Ten neutrons in the 0i13/2 shell with a Gaussian force: bounds on the ground state

Ten neutrons occupy one j = 13/2 orbit, a finite basis of 14 states, as in the simplest model of ¹⁹²Pb on a ¹⁸²Pb core. In MeV,
H = −2 n₀ − 1.84 n₂ − 1.55 n₄ − 1.27 n₆ − 1.09 n₈ − 1.06 n₁₀ − 1.3 n₁₂,
where n_J counts the pairs of angular momentum J = 0, 2, …, 12. The pair energies come, scaled and rounded, from an attraction ∝ exp(−r²/μ²) that is the same in all partial waves, with μ = 2 in units of the oscillator length. Bound E, the lowest of the 55 levels with any total spin I.

Bounds are rounded outwards (lower ones down, upper ones up), and the certificate's collected terms down. Gaps and percentages come from the printed numbers.

⟨H⟩ depends only on the mean n_J ≥ 0, so minimizing it under any conditions that every state obeys bounds E from below. There are 10·9/2 = 45 pairs, so E ≥ 45·(−2) = −90. That minimum has n₀ = 45.

The square of the rank-k multipole operator (k = 1, …, 13) can't be negative. Recoupled into pairs, it is G_k = 10 + 2 Σ R_k(J) n_J ≥ 0, with R_k(J) = −14{13/2 13/2 J; 13/2 13/2 k} (a 6j symbol). The four holes form pairs too. In a channel of w = 2J + 1 states, reordering the operators counts h_J = n_J + w(1 − 2·10/14) ≥ 0 of them, so n₀ ≥ 3/7, n₂ ≥ 15/7, n₄ ≥ 27/7, n₆ ≥ 39/7, n₈ ≥ 51/7, n₁₀ ≥ 9 and n₁₂ ≥ 75/7. With v particles unpaired (the seniority), the quasi-spin Casimir gives n₀ = (10 − v)(6 − v)/28. The levels divide into 1 with v = 0, 6 with v = 2 and 48 with v = 4, so n₀ ≤ 15/7.

Of these 21 inequalities the minimum violates 14. Each step imposes the violated one that raises the bound most. Only the closest runners-up are named, and bounds come from the unrounded minima.
1. G₁₃ ≈ 10 − 2 n₀ − 1.3 n₂ − 0.4673 n₄ − 0.0885 n₆ − 0.008 n₈ − 0.0003 n₁₀ − 3×10⁻⁶ n₁₂ is −80 there. Imposing G₁₃ ≥ 0 gives E ≥ −63.850, at n₄ ≈ 21.40 and n₁₂ ≈ 23.60. In its place, G₃ (which was −80) would give −71.209, G₁ (which was −80) would give −72.500 and G₅ (which was −80) would give −80.791.
2. G₄ = 10 + (7956 n₀ + 3519 n₂ − 2263 n₄ − 3006 n₆ + 1494 n₈ + 2349 n₁₀ − 3861 n₁₂)/3978 is −25.1 there. Imposing G₄ ≥ 0 gives E ≥ −59.991, at n₄ ≈ 21.39, n₁₀ ≈ 16.07 and n₁₂ ≈ 7.54. In its place, n₁₀ ≥ 9 would give −61.689, n₈ ≥ 51/7 would give −62.289 and G₆ (which was −18) would give −62.696.
3. G₆ = 10 + (41990 n₀ − 969 n₂ − 15865 n₄ + 13521 n₆ − 3489 n₈ − 2425 n₁₀ − 10153 n₁₂)/20995 is −11.7 there. Imposing G₆ ≥ 0 gives E ≥ −59.480, at n₂ ≈ 7.45, n₆ ≈ 3.55, n₁₀ ≈ 12.23 and n₁₂ ≈ 21.77. In its place, n₆ ≥ 39/7 would give −59.679.
4. Imposing n₈ ≥ 51/7 gives E ≥ −59.422, at n₂ ≈ 7.40, n₆ ≈ 3.55, n₈ = 51/7, n₁₀ ≈ 6.00 and n₁₂ ≈ 20.76. In its place, G₃ (which was −18) would give −59.442.
5. Imposing n₁₀ ≥ 9 gives E ≥ −59.328, at n₀ ≈ 0.129, n₄ ≈ 18.87, n₆ ≈ 9.71, n₈ = 51/7 and n₁₀ = 9. In its place, G₃ (which was −9.1) would give −59.402.
6. G₁ = 10 − (390 n₀ + 366 n₂ + 310 n₄ + 222 n₆ + 102 n₈ − 50 n₁₀ − 234 n₁₂)/195 is −32.8 there. Imposing G₁ ≥ 0 gives E ≥ −59.029, at n₀ ≈ 2.42, n₄ ≈ 10.42, n₆ ≈ 2.63, n₈ = 51/7, n₁₀ = 9 and n₁₂ ≈ 13.25. In its place, G₁₂ (which was −13) would give −59.081.
7. G₃ = 10 − (48620 n₀ + 31603 n₂ + 2105 n₄ − 19994 n₆ − 16654 n₈ + 10725 n₁₀ + 17303 n₁₂)/24310 is −1.99 there. Imposing G₃ ≥ 0 gives E ≥ −58.589, at n₀ ≈ 1.93, n₄ ≈ 10.14, n₆ ≈ 3.63, n₈ = 51/7, n₁₀ = 9 and n₁₂ ≈ 13.01. In its place, n₆ ≥ 39/7 would give −58.818.
8. Imposing n₆ ≥ 39/7 gives E ≥ −58.532, at n₂ ≈ 4.57, n₄ ≈ 5.69, n₆ = 39/7, n₈ = 51/7, n₁₀ = 9 and n₁₂ ≈ 12.89. In its place, G₉ (which was −7.4) would give −58.560.
9. Imposing n₀ ≥ 3/7 gives E ≥ −58.532, at n₀ = 3/7, n₂ ≈ 3.90, n₄ ≈ 5.94, n₆ = 39/7, n₈ = 51/7, n₁₀ = 9 and n₁₂ ≈ 12.88.
Now all 21 hold, and G₁₃, G₄ and G₆ are no longer tight. For a certificate, subtract the conditions with rounded multipliers, collect terms, and give all 45 pairs the lowest coefficient:
H ≥ H − 0.1554 h₈ − 0.3123 h₁₀ − 0.136 G₁ − 0.2068 G₃ − 0.03064 h₆ − 0.001506 h₀
≥ 0.68625 − 1.31591 n₀ − 1.31590 n₂ − 1.31589 n₄ − 1.31590 n₆ − 1.31594 n₈ − 1.31594 n₁₀ − 1.31601 n₁₂
≥ 0.68625 − 45·1.31601 ≥ −58.535. The unrounded certificate, which isn't printed, proves the stronger −58.532.
Leaving out one group at a time, the linear program falls to −60.579 without the odd-rank G_k and to −59.227 without the hole pairs, and can spare seniority or the even-rank G_k.

Trial states in this sector bound E from above. The one of seniority 0, with n_J ≈ 2.14, 2.38, 4.29, 6.19, 8.10, 10.00, 11.90, gives E ≤ −58.071. The best vector in 55 determinants (10 ms), with n_J ≈ 1.74, 2.15, 5.56, 6.38, 7.44, 9.09, 12.65, gives E ≤ −58.335. The best vector's excess of 0.200 MeV over −58.535 comes from the certificate's terms (multiplier times value in the unrounded state), led by 0.2068·0.570 for G₃ (59%), 0.3123·0.0890 for h₁₀ (14%), 0.03064·0.804 for h₆ (12%) and 0.1554·0.151 for h₈ (12%).

For O of the form a†a†a† (T1) or a†a†a (T2), the three-body terms of O†O + OO† ≥ 0 cancel, which leaves 34 matrix conditions on the n_J, of size ≤ 7. Step 9 violates ten, above all T2 at rank 19/2. That one implies −85 n₀ − 69 n₂ − 31 n₄ + 68 n₆ + 53 n₈ + 14 n₁₀ − 35 n₁₂ ≥ 0, where step 9 has −49, and this cut alone gives −58.511. With all 34, a minimum (uncertified) has n_J ≈ 1.80, 2.14, 5.55, 6.37, 7.42, 9.00, 12.72.
conditions | E ≥ | gap | time
sum rules | −90.000 | 2122% | <1 ms
linear program | −58.532 | 13% | 3 ms
+ T1 | −58.532 | 13% | 20 ms
+ T2 | −58.397 | 4.2% | 60 ms
Gaps to the upper bound are shares of the 1.492 MeV of binding below −56.843, the mean energy of all states. So −58.397 ≤ E ≤ −58.335 MeV, with the lower bound from the T2 row, whose own certificate isn't printed.

At fixed I, Σ J(J + 1) n_J is fixed too, and each spin gets its own two lower bounds and upper bound. Here are eight of them.
I | levels | linear program | + T1, T2 | E ≤
0 | 2 | −58.532 | −58.397 | −58.335
2 | 4 | −58.515 | −58.352 | −58.243
3 | 1 | −58.498 | −58.299 | −57.342
4 | 5 | −58.476 | −58.315 | −58.090
5 | 3 | −58.448 | −58.252 | −57.336
6 | 5 | −58.414 | −58.234 | −57.867
7 | 3 | −58.375 | −58.166 | −57.229
8 | 6 | −58.331 | −58.105 | −57.619
The ground state lies at or below −58.335. Run on all 19 possible spins, listed or not, the linear program leaves I ≤ 7 for it, the least bound among the rest being −58.331 at I = 8. Adding T1 and T2 leaves I = 0 or 2, the least bound among the rest being −58.315 at I = 4.